A lower bound worked in full for cis-diazene (HNNH) with N1–N2 at 1.8 Å, (4e, 4o)

The model geometry is planar C2v, with these bond lengths in Å: N1–N2 1.23; N1–H1, N2–H2 1.04. Angle: H1–N1–N2 113°. Dihedral: H1–N1–N2–H2 0°. From there N1–N2 is set to 1.8 Å, the pieces moving rigidly. H is the Coulomb Hamiltonian of 4 electrons in the 4 natural orbitals of a ¹A₁ CASSCF/cc-pVDZ solution, with 6 inner orbitals (3 a₁, 3 b₂) kept full.

Orbitals (C2v labels; main atomic weights):
1 (a₁): σ(N1–N2); N 2p 97%
2 (b₁): π(N1–N2); N 2p 99%
3 (a₂): π*(N1–N2); N 2p 100%
4 (b₂): σ*(N1–N2); N 2p 90%, N 2s 9%

With E_pq = Σ_σ a†_pσ a_qσ, and leaving out the constant energy of the nuclei and inner orbitals, H = Σ h_pq E_pq + ½ Σ (pq|rs)(E_pq E_rs − δ_qr E_ps). The integrals below, rounded to whole millihartrees (mEh), define this finite model, whose lower bounds say nothing about the continuum. Those not related to them by permutation symmetry are zero.
h₁₁ = −1937, h₂₂ = −1731, h₃₃ = −1665, h₄₄ = −1660
(11|11) = 539, (22|22) = 466, (33|33) = 508, (44|44) = 608, (11|22) = 459, (11|33) = 471, (11|44) = 561, (22|33) = 483, (22|44) = 486, (33|44) = 506
(12|12) = 23, (13|13) = 16, (14|14) = 201, (23|23) = 210, (24|24) = 22, (34|34) = 27
(12|34) = 22, (13|24) = 17, (14|23) = 171

Enclose its lowest singlet energy E by a trial state and a certificate short enough to check.

Energy bounds are rounded outwards (lower ones down, upper ones up), and floors on eigenvalues are rounded down. Gaps come from the printed energies.

The determinant Φ with occupations |2200⟩ has E₀ = 2h₁₁ + 2h₂₂ + (11|11) + (22|22) + 4(11|22) − 2(12|12) = −4541. These orthogonal functions have its spin:
E₃₂²Φ/2, with coupling to Φ (23|23) = 210, lies −2h₂₂ + 2h₃₃ − (22|22) + (33|33) − 4(11|22) + 4(11|33) + 2(12|12) − 2(13|13) = 236 above it
E₄₁²Φ/2, with coupling to Φ (14|14) = 201, lies −2h₁₁ + 2h₄₄ − (11|11) + (44|44) − 4(11|22) + 4(22|44) + 2(12|12) − 2(24|24) = 733 above it
E₃₁²E₄₂²Φ/4, with coupling to Φ 0
E₃₂E₄₁Φ, with squared norm 4 and coupling to Φ −2(13|24) + 4(14|23) = 650
On Φ and these, H − E₀ has the lower triangle [0; 210, 236; 201, 0, 733; 0, 201, 210, 977; 650, 640, 640, 650, 3524]. The coefficients 1, −0.45, −0.2, 0.16, −0.08 give E ≤ −4541 − 241.1892/1.2937 ≤ −4727.43. Full CI, which is numerically exact, gives E ≤ −4735.504, so the correlation energy E₀ − E is 194.504 mEh.

On 4 electrons, H is a sum over pairs of K = (h + h′)/3 + v, where h and h′ act on the pair's two electrons and v is their repulsion. A singlet has on average 3 singlet and 3 triplet pairs. Each costs at least K's lowest eigenvalue for its spin (the D condition). The normalized pair 11 has 2×(−1937)/3 + 539 = −752.3, and 12 has (−1937 − 1731)/3 + 459 ± 23. Here are K's blocks, as rounded lower triangles, each with a floor on its eigenvalues that was proved by exact elimination.
Singlet 11, 22, 33, 44: [−752.3; 23.0, −688.0; 16.0, 210.0, −602.0; 201.0, 22.0, 27.0, −498.7] ≥ −868.4
Singlet 12, 34: [−740.7; 188.0, −575.3] ≥ −863.4
Singlet 13, 24: [−713.7; 193.0, −622.3] ≥ −866.4
Singlet 14, 23: [−437.0; 39.0, −439.0] ≥ −477.1
Triplet 12, 34: [−786.7; −154.0, −629.3] ≥ −881.0
Triplet 13, 24: [−745.7; −149.0, −666.3] ≥ −860.2
Triplet 14, 23: [−839.0; 5.0, −859.0] ≥ −860.2
So E ≥ −3×868.4 − 3×881.0 = −5248.2, a gap of 264% of the correlation energy.

Holes give the Q condition. The full shell has the Fock elements F₁₁ = −1937 + 539 + 2×459 − 23 + 2×471 − 16 + 2×561 − 201 = 1344, F₂₂ = −1731 + 466 + 2×459 − 23 + 2×483 − 210 + 2×486 − 22 = 1336, F₃₃ = −1665 + 508 + 2×471 − 16 + 2×483 − 210 + 2×506 − 27 = 1510 and F₄₄ = −1660 + 608 + 2×561 − 201 + 2×486 − 22 + 2×506 − 27 = 1804, and the energy tr(h + F) = −999. Its 4 holes have −F for h and the same repulsion, and form 3 singlet and 3 triplet pairs.
Singlet 11, 22, 33, 44: [−357.0; 23.0, −424.7; 16.0, 210.0, −498.7; 201.0, 22.0, 27.0, −594.7] ≥ −711.3
Singlet 12, 34: [−411.3; 188.0, −571.7] ≥ −695.9
Singlet 13, 24: [−464.3; 193.0, −538.7] ≥ −698.1
Singlet 14, 23: [−287.3; 39.0, −255.7] ≥ −313.6
Triplet 12, 34: [−457.3; −154.0, −625.7] ≥ −717.1
Triplet 13, 24: [−496.3; −149.0, −582.7] ≥ −694.7
Triplet 14, 23: [−689.3; 5.0, −675.7] ≥ −691.0
So E ≥ −999 − 3×711.3 − 3×717.1 = −5284.2, a gap of 282%.

Subtracting squares first does better. Let γ_pq = ⟨E_pq⟩ and Γ_pq,rs = Σ_στ ⟨a†_pσ a†_qτ a_sτ a_rσ⟩ = Γ_qp,sr = Γ_rs,pq in a real state, so that ⟨H⟩ = Σ h_pq γ_pq + ½ Σ (pr|qs) Γ_pq,rs. ‖B‖² is ⟨B†B⟩ summed over any spin components, and σ_pq = a†_p σ a_q with Pauli's matrices.
s₁ = ‖E₁₄ + 0.66E₂₃ + 0.51E₃₂ + 0.32E₄₁‖² = 0.1024γ₁₁ + 0.2601γ₂₂ + 0.4356γ₃₃ + γ₄₄ + 1.1024Γ₁₄,₄₁ + 0.6957Γ₂₃,₃₂ + 0.64Γ₁₁,₄₄ + 1.4424Γ₁₂,₄₃ + 1.6464Γ₁₃,₄₂ + 0.6732Γ₂₂,₃₃
s₂ = ‖σ₃₃ − 0.81σ₄₄ − 0.7σ₁₁ + 0.51σ₂₂‖² = 1.47γ₁₁ + 0.7803γ₂₂ + 3γ₃₃ + 1.9683γ₄₄ − 1.47Γ₁₁,₁₁ + 0.714Γ₁₂,₁₂ + 1.428Γ₁₂,₂₁ + 1.4Γ₁₃,₁₃ + 2.8Γ₁₃,₃₁ − 1.134Γ₁₄,₁₄ − 2.268Γ₁₄,₄₁ − 0.7803Γ₂₂,₂₂ − 1.02Γ₂₃,₂₃ − 2.04Γ₂₃,₃₂ + 0.8262Γ₂₄,₂₄ + 1.6524Γ₂₄,₄₂ − 3Γ₃₃,₃₃ + 1.62Γ₃₄,₃₄ + 3.24Γ₃₄,₄₃ − 1.9683Γ₄₄,₄₄
s₃ = ‖E₁₁ − E₂₂ − 0.92E₃₃ + 0.75E₄₄‖² = γ₁₁ + γ₂₂ + 0.8464γ₃₃ + 0.5625γ₄₄ + Γ₁₁,₁₁ − 2Γ₁₂,₁₂ − 1.84Γ₁₃,₁₃ + 1.5Γ₁₄,₁₄ + Γ₂₂,₂₂ + 1.84Γ₂₃,₂₃ − 1.5Γ₂₄,₂₄ + 0.8464Γ₃₃,₃₃ − 1.38Γ₃₄,₃₄ + 0.5625Γ₄₄,₄₄
s₄ = ‖E₃₄ + 0.63E₂₁ + 0.28E₁₂‖² = 0.3969γ₁₁ + 0.0784γ₂₂ + γ₄₄ + 0.4753Γ₁₂,₂₁ + Γ₃₄,₄₃ + 0.3528Γ₁₁,₂₂ + 1.26Γ₁₃,₂₄ + 0.56Γ₁₄,₂₃
s₅ = ‖E₂₃ − 0.77E₁₄ + 0.16E₃₂ + 0.07E₄₁‖² = 0.0049γ₁₁ + 0.0256γ₂₂ + γ₃₃ + 0.5929γ₄₄ + 0.5978Γ₁₄,₄₁ + 1.0256Γ₂₃,₃₂ − 0.1078Γ₁₁,₄₄ − 0.1064Γ₁₂,₄₃ − 1.5176Γ₁₃,₄₂ + 0.32Γ₂₂,₃₃

In ⟨H⟩ − 227s₁ − 9.9s₂ − 10s₃ − 8s₄ − 2s₅, these coefficients change:
γ₁₁: −1937 − 0.1024×227 − 1.47×9.9 − 10 − 0.3969×8 − 0.0049×2 ≈ −1987.98
γ₂₂: −1731 − 0.2601×227 − 0.7803×9.9 − 10 − 0.0784×8 − 0.0256×2 ≈ −1808.45
γ₃₃: −1665 − 0.4356×227 − 3×9.9 − 0.8464×10 − 2 ≈ −1804.05
γ₄₄: −1660 − 227 − 1.9683×9.9 − 0.5625×10 − 8 − 0.5929×2 ≈ −1921.3
Γ₁₁,₁₁: 269.5 + 1.47×9.9 − 10 ≈ 274.05
Γ₁₂,₁₂: 459 − 0.714×9.9 + 2×10 ≈ 471.93
Γ₁₂,₂₁: 23 − 1.428×9.9 − 0.4753×8 ≈ 5.06
Γ₁₃,₁₃: 471 − 1.4×9.9 + 1.84×10 = 475.54
Γ₁₃,₃₁: 16 − 2.8×9.9 = −11.72
Γ₁₄,₁₄: 561 + 1.134×9.9 − 1.5×10 ≈ 557.23
Γ₁₄,₄₁: 201 − 1.1024×227 + 2.268×9.9 − 0.5978×2 ≈ −27.99
Γ₂₂,₂₂: 233 + 0.7803×9.9 − 10 ≈ 230.72
Γ₂₃,₂₃: 483 + 1.02×9.9 − 1.84×10 ≈ 474.7
Γ₂₃,₃₂: 210 − 0.6957×227 + 2.04×9.9 − 1.0256×2 ≈ 70.22
Γ₂₄,₂₄: 486 − 0.8262×9.9 + 1.5×10 ≈ 492.82
Γ₂₄,₄₂: 22 − 1.6524×9.9 ≈ 5.64
Γ₃₃,₃₃: 254 + 3×9.9 − 0.8464×10 ≈ 275.24
Γ₃₄,₃₄: 506 − 1.62×9.9 + 1.38×10 ≈ 503.76
Γ₃₄,₄₃: 27 − 3.24×9.9 − 8 ≈ −13.08
Γ₄₄,₄₄: 304 + 1.9683×9.9 − 0.5625×10 ≈ 317.86
Γ₁₁,₂₂: 23 − 0.3528×8 ≈ 20.18
Γ₁₁,₄₄: 201 − 0.64×227 + 0.1078×2 ≈ 55.94
Γ₁₂,₄₃: 342 − 1.4424×227 + 0.1064×2 ≈ 14.79
Γ₁₃,₂₄: 44 − 1.26×8 = 33.92
Γ₁₃,₄₂: 342 − 1.6464×227 + 1.5176×2 ≈ −28.7
Γ₁₄,₂₃: 44 − 0.56×8 = 39.52
Γ₂₂,₃₃: 210 − 0.6732×227 − 0.32×2 ≈ 56.54
Sharing each, unrounded, among its equal moments gives new integrals, and a new K.
Singlet 11, 22, 33, 44: [−777.22; 20.18, −744.18; 16.00, 56.54, −652.22; 55.94, 22.00, 27.00, −645.14] ≥ −800.56
Singlet 12, 34: [−788.48; 24.39, −751.09] ≥ −800.53
Singlet 13, 24: [−800.19; 2.61, −744.79] ≥ −800.32
Singlet 14, 23: [−773.85; 36.76, −659.24] ≥ −784.64
Triplet 12, 34: [−798.61; 9.61, −724.94] ≥ −799.85
Triplet 13, 24: [−776.75; 31.31, −756.07] ≥ −799.39
Triplet 14, 23: [−717.88; 2.76, −799.69] ≥ −799.79
So E ≥ −3×800.56 − 3×799.85 = −4801.23, a gap of 34%, and with the short trial state −4801.23 ≤ E ≤ −4727.43.

What each square buys, with the weights optimized afresh each time:
square | E ≥ with those up to it | E ≥ with all but it
s₁ | −4826.1 | −5240
s₂ | −4804.8 | −4816.5
s₃ | −4801.7 | −4804.8
s₄ | −4800.5 | −4801.7
s₅ | −4800.5 | −4800.5

A semidefinite program over all squares of aa, a†a† and a†a (DQG) certifies −4744.75 (a gap of 4.8%, in 0.04 s). Adding T1 and T2′, the sums of two squares of cubic operators whose three-electron terms cancel, gives −4736.830 (a gap of 0.68%, in 0.1 s).